The one-dimensional soft-Coulomb model of [Li–H–H]⁺

Four electrons on a continuous line repel by w(r) = 1/√(r² + 1), in atomic units. Fixed nuclei of charges 3, 1 and 1 at x = −1.5, 0 and 1.5 attract each with v(x) = −3/√((x + 1.5)² + 1) − 1/√(x² + 1) − 1/√((x − 1.5)² + 1). E is the lowest singlet, and E′ the lowest triplet. Nuclear repulsion is not included.

Bounds, including those on v and orbital energies, are rounded outwards (lower ones down, upper ones up). Gaps come from the printed numbers.

Cutting the line at ±13 with Neumann conditions can only lower E, and v ≥ −0.406 outside. With one, two, three or four electrons out there, their repulsion dropped and the rest bounded as below, the energy is at least −7.387 − 0.406 = −7.793, −5.895 − 2 × 0.406 = −6.707, −3.322 − 3 × 0.406 = −4.540 or −4 × 0.406 = −1.624. So a lower bound for |x| < 13 holds on the whole line, up to −7.793.

At the nuclei, v(−1.5) = −3 − 1/√3.25 − 1/√10 = −3.871, v(0) = −3/√3.25 − 1 − 1/√3.25 = −3.219 and v(1.5) = −3/√10 − 1/√3.25 − 1 = −2.503. Inside the cuts, orbitals 1 to 4 have energies of at least −3.322, −2.517, −1.911, −1.419. Dropping w gives E ≥ −2 × 3.322 − 2 × 2.517 = −11.678.

A preliminary trial state gives E ≤ −8.3. Bazley's inequality w ≥ P[P(w + c)⁻¹P]⁻¹P − c holds for any projection P and shift c > 0. If P keeps the orbital products with energy under the cutoff −8.3 + 6c, all others stay at or above −8.3, and a finite matrix gives the bound. Projected singly, the pairs in the orbitals (1,1,2,2), even or odd under exchange, would trade means for harmonic means:
pair | number | ⟨w⟩ | 1/⟨1/(w + 0.1)⟩ − 0.1
(1,1) even | 1 | 0.773 | 0.722
(1,2) odd | 3 | 0.603 − 0.099 ≈ 0.504 | 0.463
(1,2) even | 1 | 0.603 + 0.099 ≈ 0.702 | 0.628
(2,2) even | 1 | 0.612 | 0.510
First order is about −11.678 + 0.773 + 3 × 0.504 + 0.702 + 0.612 ≈ −8.079. The cutoff −7.7 keeps 125 singlets and gives −8.324. The best trial state's main configurations in the first eight orbitals have these uncertified weights.
orbitals | energy | in that matrix's lowest state | in the best trial state
(1,1,2,2) | −2 × 3.322 − 2 × 2.517 = −11.678 | 0.7682 | 0.7636
(1,1,2,4) | −2 × 3.322 − 2.517 − 1.419 = −10.580 | 0.1163 | 0.1185
(1,1,2,3) | −2 × 3.322 − 2.517 − 1.911 = −11.072 | 0.0615 | 0.0618
(1,2,2,3) | −3.322 − 2 × 2.517 − 1.911 = −10.267 | 0.0378 | 0.0384
(1,1,3,3) | −2 × 3.322 − 2 × 1.911 = −10.466 | 0.0084 | 0.0085
(1,2,3,3) | −3.322 − 2.517 − 2 × 1.911 = −9.661 | 0.0018 | 0.0019
(1,1,3,4) | −2 × 3.322 − 1.911 − 1.419 = −9.974 | 0.0012 | 0.0013
all others | – | 0.0048 | 0.0060

Rayleigh–Ritz with walls at ±13 gives upper bounds, and gaps are relative to w's effect, 3.37.
c | cutoff | Neumann states | lower | upper | gap | time
0.1 | −7.7 | 125 | −8.324 | −8.310 | 0.42% | 80 ms
0.3 | −6.5 | 385 | −8.3166 | −8.3116 | 0.15% | 0.18 s
0.5 | −5.3 | 971 | −8.3142 | −8.3120 | 0.065% | 0.68 s
So −8.3142 ≤ E ≤ −8.3120. Removing electrons in turn (the least spin is lowest, by Lieb–Mattis) leaves [Li–H–H]²⁺ in [−7.38547, −7.38485], costing 0.92653 to 0.92935, then [Li–H–H]³⁺ in [−5.89438, −5.89437], costing 1.49047 to 1.49110, then [Li–H–H]⁴⁺ in [−3.32186, −3.32185], costing 2.57251 to 2.57253.

The same method encloses the other state.
state | bound without w (inside the cuts) | main orbitals and weight | lower | upper | minus E
lowest triplet | −11.072 | (1,1,2,3), 76% | −8.0180 | −8.0156 | [0.2940, 0.2986]

Moving the three nuclei gives:
spacings | nuclear repulsion | that plus E | E′ − E
0.5, 0.5 | 4w(0.5) + 3w(1) = 5.6990 | [−3.7376, −3.7342] | [0.3540, 0.3648]
1, 1 | 4w(1) + 3w(2) = 4.1701 | [−4.7319, −4.7258] | [0.3537, 0.3663]
1.5, 1.5 | 4w(1.5) + 3w(3) = 3.16748 | [−5.1468, −5.1445] | [0.2940, 0.2986]
2, 2 | 4w(2) + 3w(4) = 2.5165 | [−5.2839, −5.2794] | [0.1995, 0.2121]
3, 3 | 4w(3) + 3w(6) = 1.7581 | [−5.3019, −5.2948] | [0.0647, 0.0793]
The total falls at each step outwards.